Dicke model of 10 qubits

N = 10 qubits with Pauli matrices X, Y, Z couple to an untruncated mode through q = a + a† and y = ΣXᵢ/√N. In units of a's quantum,
H = a†a + 2ΣZᵢ + 0.2qy.
Enclose the ground energy E over all spin sectors, and ⟨q²⟩.

Bounds and percentage ranges are rounded outwards (lower ends down, upper ends up). Gaps and percentage errors come from the printed numbers.

With |A|² = A†A, a†a = |a − a†|²/4 + q²/4 − 1/2, so the commuting coordinates x = (q, y) have the potential xᵀKx/4, with K = [1, 0.4; 0.4, 0]. The qubits' splitting is Δ = 4. If their total spin were an oscillator (Holstein–Primakoff), the squared frequencies would be the eigenvalues of diag(1, 4)(K + diag(0, 4)), so z² − 17z + 15.36 = 0 and z ≈ 0.957, 16.0. The unrounded roots estimate E as (Σ√z − 5)/2 − 20 ≈ −20.0080947. A product state with ⟨X⟩ = 0, and each mode in its best Gaussian state, gives E ≤ −20.000000. Ritz's method on 891 permutation-symmetric states about it gives E ≤ −20.008090, a gain of C ≈ 0.00809.

From below, subtract |A|²/4 for one operator A on each mode and each qubit, as if the ground state were a Gaussian in x.
For a: A = (a − a†) + 0.987q + 0.0803y. Its commutator leaves (0.987 − 1)/2 = −0.0065.
For a qubit: A = −icY + 2.0006(X − y/√10) + (0.1605q + 1.9989y)/√10. Its own X has the weight 2.0006 + (1.9989 − 2.0006)/10 = 2.00043, so c = 4/2.00043 ≈ 1.9995701 makes the commutator supply 2Z. In the sum over the group, Σ(X − y/√N)² = N − y² and its cross terms cancel, so the group costs 10(c² + 2.0006²)/4 ≤ 20.001703.
Let W's rows be the linear forms in x that end each A. What is left of K is
K + diag(0, 2.0006²) − WᵀW = [0.00007075, −0.00007955; −0.00007955, 0.00035106].
That is positive semidefinite, with the nonzero pivots 7.1e-5, 2.6e-4, so E ≥ −0.0065 − 20.001703 = −20.008203.

With more digits, and with parts of W left out:
restriction | lower bound | gap/C | time
no x in the mode's A (adiabatic) | −20.501 | 61 | 10 ms
W diagonal | −20.214 | 25 | 10 ms
no q in the qubits' A | −20.041 | 4.1 | 10 ms
no y in the mode's A | −20.0101 | 0.25 | 10 ms
no restriction | −20.008093 | 3.7e-4 | 10 ms
The oscillator estimate is too low by 0.021% to 0.059% of C.

Re-optimized squares give H + 0.002q² ≥ −20.006058 and H − 0.002q² ≥ −20.010137. Subtracting E ≤ −20.00809 and dividing shows 1.016 ≤ ⟨q²⟩ ≤ 1.0235 in the ground state, where a's vacuum has 1.

With one thing changed, and C taken afresh in each row:
change | product state's energy (⟨X⟩ = 0) | oscillator estimate | E | gap/C
mode–qubit couplings × 0.25 | −20.0000000 | −20.0005004 | [−20.0005007, −20.0005003] | 8.0e-4
× 0.5 | −20.0000000 | −20.0020058 | [−20.0020061, −20.0020055] | 3.0e-4
× 0.75 | −20.0000000 | −20.0045297 | [−20.0045294, −20.0045283] | 2.4e-4
× 1.5 | −20.000000 | −20.018493 | [−20.018482, −20.018469] | 7.0e-4
× 2 | −20.000000 | −20.033620 | [−20.033581, −20.033538] | 0.0013
each N × 4 | −80.0000000 | −80.0080947 | [−80.0080946, −80.0080936] | 1.2e-4
each N × 20 | −400.0000000 | −400.0080947 | [−400.0080960, −400.0080945] | 1.9e-4